Order of two Bloch levels at Z in a tetragonal lattice with space group P4/m

A particle in the infinite continuum has H = −∇² + V, with

V = −0.4 C₁ − 0.2 C₂
C₁ = cos x + cos y
C₂ = cos(2x − y) cos z + cos(x + 2y) cos z

The coordinates are the phases bᵢ·r of the cell's reciprocal basis, so ∇² = ∂x² + ∂y² + 0.75∂z², with energies in units of ħ²b₁²/2m. Reciprocal vectors G = (h, j, l) have integer entries, and |G|² = h² + j² + 0.75l².

At Bloch vector k = (0, 0, 1/2), sector A is odd under (x, y, z) → (−x, −y, −z) and (−y, x, −z). Sector B is even under (−x, −y, −z) and (−y, x, −z). Bound their lowest levels, E_A and E_B, and Δ = E_B − E_A.

Bounds are rounded outwards (lower ones down, upper ones up). Percentages, and bounds on Δ for this V, come from the printed numbers.

Term by term, V ≥ v = −(0.4×2 + 0.2×2) = −1.2.

Sector A has symmetrized waves of kinetic energy 0.1875, 1.1875, 1.6875, …, of which twelve are needed.

function | kinetic energy t | mean square
f₁ = sin(z/2) | 0.1875 | 1/2
f₂ = cos x sin(z/2) + cos y sin(z/2) | 1.1875 | 1/2
f₃ = cos x cos y sin(z/2) | 2.1875 | 1/8
f₄ = cos x cos y sin(3z/2) | 3.6875 | 1/8
f₅ = cos 2x sin(z/2) + cos 2y sin(z/2) | 4.1875 | 1/2
f₆ = cos(2x − y) sin(z/2) + cos(x + 2y) sin(z/2) | 5.1875 | 1/2
f₇ = cos 2x sin(3z/2) + cos 2y sin(3z/2) | 5.6875 | 1/2
f₈ = cos(2x − y) sin(3z/2) + cos(x + 2y) sin(3z/2) | 6.6875 | 1/2
f₉ = cos 2x cos 2y sin(z/2) | 8.1875 | 1/8
f₁₀ = cos 2x cos 2y sin(3z/2) | 9.6875 | 1/8
f₁₁ = cos(3x − y) sin(z/2) + cos(x + 3y) sin(z/2) | 10.1875 | 1/2
f₁₂ = cos(3x − y) sin(3z/2) + cos(x + 3y) sin(3z/2) | 11.6875 | 1/2

C₁f₁ = f₂
C₂f₁ = −(1/2) f₆ + (1/2) f₈
Vf₁ = −0.4 f₂ + 0.1 f₆ − 0.1 f₈
C₁f₂ = f₁ + 2 f₃ + (1/2) f₅
C₂f₂ = −(1/2) f₃ + (1/2) f₄ − (1/4) f₅ + (1/4) f₇ − (1/2) f₉ + (1/2) f₁₀ − (1/4) f₁₁ + (1/4) f₁₂
Vf₂ = −0.4 f₁ − 0.7 f₃ − 0.1 f₄ − 0.15 f₅ − 0.05 f₇ + 0.1 f₉ − 0.1 f₁₀ + 0.05 f₁₁ − 0.05 f₁₂

So f₁ has energy θ = 0.1875, and squared couplings (after normalization) w₂ = 0.4² = 0.16, w₆ = 0.1² = 0.01 and w₈ = 0.1² = 0.01. Orthogonal to f₁ and f₂, H ≥ t + v ≥ 1.6875 − 1.2 = 0.4875. So E = 0.026 is a lower bound if the Schur complement of H − E on f₁ and f₂ is nonnegative. Each other function lowers that by at most the product of its couplings over t + v − E, which leaves 1/2 × [[a, b], [b, c]], with
a = 0.1615 − 0.01/3.9615 − 0.01/5.4615 ≥ 0.1571
c = 1.1615 − 0.1225/0.9615 − 0.0025/2.4615 − 0.0225/2.9615 − 0.0025/4.4615 − 0.0025/6.9615 − 0.0025/8.4615 − 0.0025/8.9615 − 0.0025/10.4615 ≥ 1.0237
b = −0.4
As a > 0 and ac ≥ b², E_A ≥ 0.026. From above, f₁ + u f₂ has energy (0.1875 − 0.8 u + 1.1875 u²)/(1 + u²), and u = 0.35 gives E_A ≤ 0.048.

Sector B starts at t = 0.1875, 1.1875, 1.6875, …, of which twelve are needed.

function | t | mean square
g₁ = cos(z/2) | 0.1875 | 1/2
g₂ = cos x cos(z/2) + cos y cos(z/2) | 1.1875 | 1/2
g₃ = cos x cos y cos(z/2) | 2.1875 | 1/8
g₄ = cos x cos y cos(3z/2) | 3.6875 | 1/8
g₅ = cos 2x cos(z/2) + cos 2y cos(z/2) | 4.1875 | 1/2
g₆ = cos(2x − y) cos(z/2) + cos(x + 2y) cos(z/2) | 5.1875 | 1/2
g₇ = cos 2x cos(3z/2) + cos 2y cos(3z/2) | 5.6875 | 1/2
g₈ = cos(2x − y) cos(3z/2) + cos(x + 2y) cos(3z/2) | 6.6875 | 1/2
g₉ = cos 2x cos 2y cos(z/2) | 8.1875 | 1/8
g₁₀ = cos 2x cos 2y cos(3z/2) | 9.6875 | 1/8
g₁₁ = cos(3x − y) cos(z/2) + cos(x + 3y) cos(z/2) | 10.1875 | 1/2
g₁₂ = cos(3x − y) cos(3z/2) + cos(x + 3y) cos(3z/2) | 11.6875 | 1/2

C₁g₁ = g₂
C₂g₁ = (1/2) g₆ + (1/2) g₈
Vg₁ = −0.4 g₂ − 0.1 g₆ − 0.1 g₈
C₁g₂ = g₁ + 2 g₃ + (1/2) g₅
C₂g₂ = (1/2) g₃ + (1/2) g₄ + (1/4) g₅ + (1/4) g₇ + (1/2) g₉ + (1/2) g₁₀ + (1/4) g₁₁ + (1/4) g₁₂
Vg₂ = −0.4 g₁ − 0.9 g₃ − 0.1 g₄ − 0.25 g₅ − 0.05 g₇ − 0.1 g₉ − 0.1 g₁₀ − 0.05 g₁₁ − 0.05 g₁₂

Here θ = 0.1875, and w₂ = 0.4² = 0.16, w₆ = 0.1² = 0.01 and w₈ = 0.1² = 0.01. Keeping g₁ and g₂, with E = 0.013 below 1.6875 − 1.2:
a = 0.1745 − 0.01/3.9745 − 0.01/5.4745 ≥ 0.1701
c = 1.1745 − 0.2025/0.9745 − 0.0025/2.4745 − 0.0625/2.9745 − 0.0025/4.4745 − 0.0025/6.9745 − 0.0025/8.4745 − 0.0025/8.9745 − 0.0025/10.4745 ≥ 0.9429
b = −0.4
As a > 0 and ac ≥ b², E_B ≥ 0.013. From above, g₁ + u g₂ has energy (0.1875 − 0.8 u + 1.1875 u²)/(1 + u²), and u = 0.35 gives E_B ≤ 0.048.

So far −0.035 ≤ Δ ≤ 0.022, which leaves the order open. Now let P project on a sector's n functions of least kinetic energy, listed above or not. Ritz's upper bound ignores the rest. Schur's lower bound keeps the couplings to them, but lowers V to −1.2 among them. Aronszajn's lowers W = V + 1.2 ≥ 0 to WP(PWP)⁻¹PW, and also bounds the second level, which Temple's inequality needs.

sector | n | Ritz (upper) | Schur | Aronszajn | Temple | (upper − best lower)/splitting | time
A | 1 | 0.19 | −0.33 | −0.25 | −0.42 | 6160% | 4 ms
A | 3 | 0.048 | 0.026 | 0.028 | 0.004 | 280% | 4 ms
A | 7 | 0.0400 | 0.0364 | 0.0364 | 0.0253 | 50% | 4 ms
A | 16 | 0.03720 | 0.03705 | 0.03705 | 0.03610 | 2.1% | 4 ms
A | 36 | 0.0370731 | 0.0370716 | 0.0370716 | 0.0370552 | 0.021% | 6 ms
A | 83 | 0.03707178 | 0.03707177 | 0.03707177 | 0.03707169 | 0.00014% | 17 ms
B | 1 | 0.19 | −0.33 | −0.25 | −0.42 | 6160% | 5 ms
B | 3 | 0.048 | 0.013 | 0.019 | −0.015 | 406% | 4 ms
B | 7 | 0.0342 | 0.0289 | 0.0290 | 0.0124 | 73% | 5 ms
B | 16 | 0.03009 | 0.02991 | 0.02991 | 0.02867 | 2.5% | 5 ms
B | 36 | 0.0299316 | 0.0299288 | 0.0299288 | 0.0298958 | 0.039% | 8 ms
B | 83 | 0.02992901 | 0.02992899 | 0.02992899 | 0.02992887 | 0.00028% | 14 ms

Hence −0.00714279 ≤ Δ ≤ −0.00714276, and B is lower. Among all the levels at this k (uncertified), E_A is band 2 and E_B is band 1.

First-order perturbation theory gives Δ = 0, missing the splitting. Second order gives 0.1875 − 0.16/1 − 0.01/5 − 0.01/6.5 ≈ 0.02396 for A, which is provably too low, by about 184% of |Δ|. For B it gives 0.1875 − 0.16/1 − 0.01/5 − 0.01/6.5 ≈ 0.02396, which is provably too low, by about 84% of |Δ|.

By Hellmann–Feynman, ⟨C⟩ is a level's slope in that term's amplitude. Every term has mean 0 in f₁ and g₁. The means in the converged states are uncertified.

term | mean in state A | in state B
C₁ | 0.69 | 0.73
C₂ | 0.02 | 0.06

Removing any one term leaves a proved |Δ| ≤ 0.000001.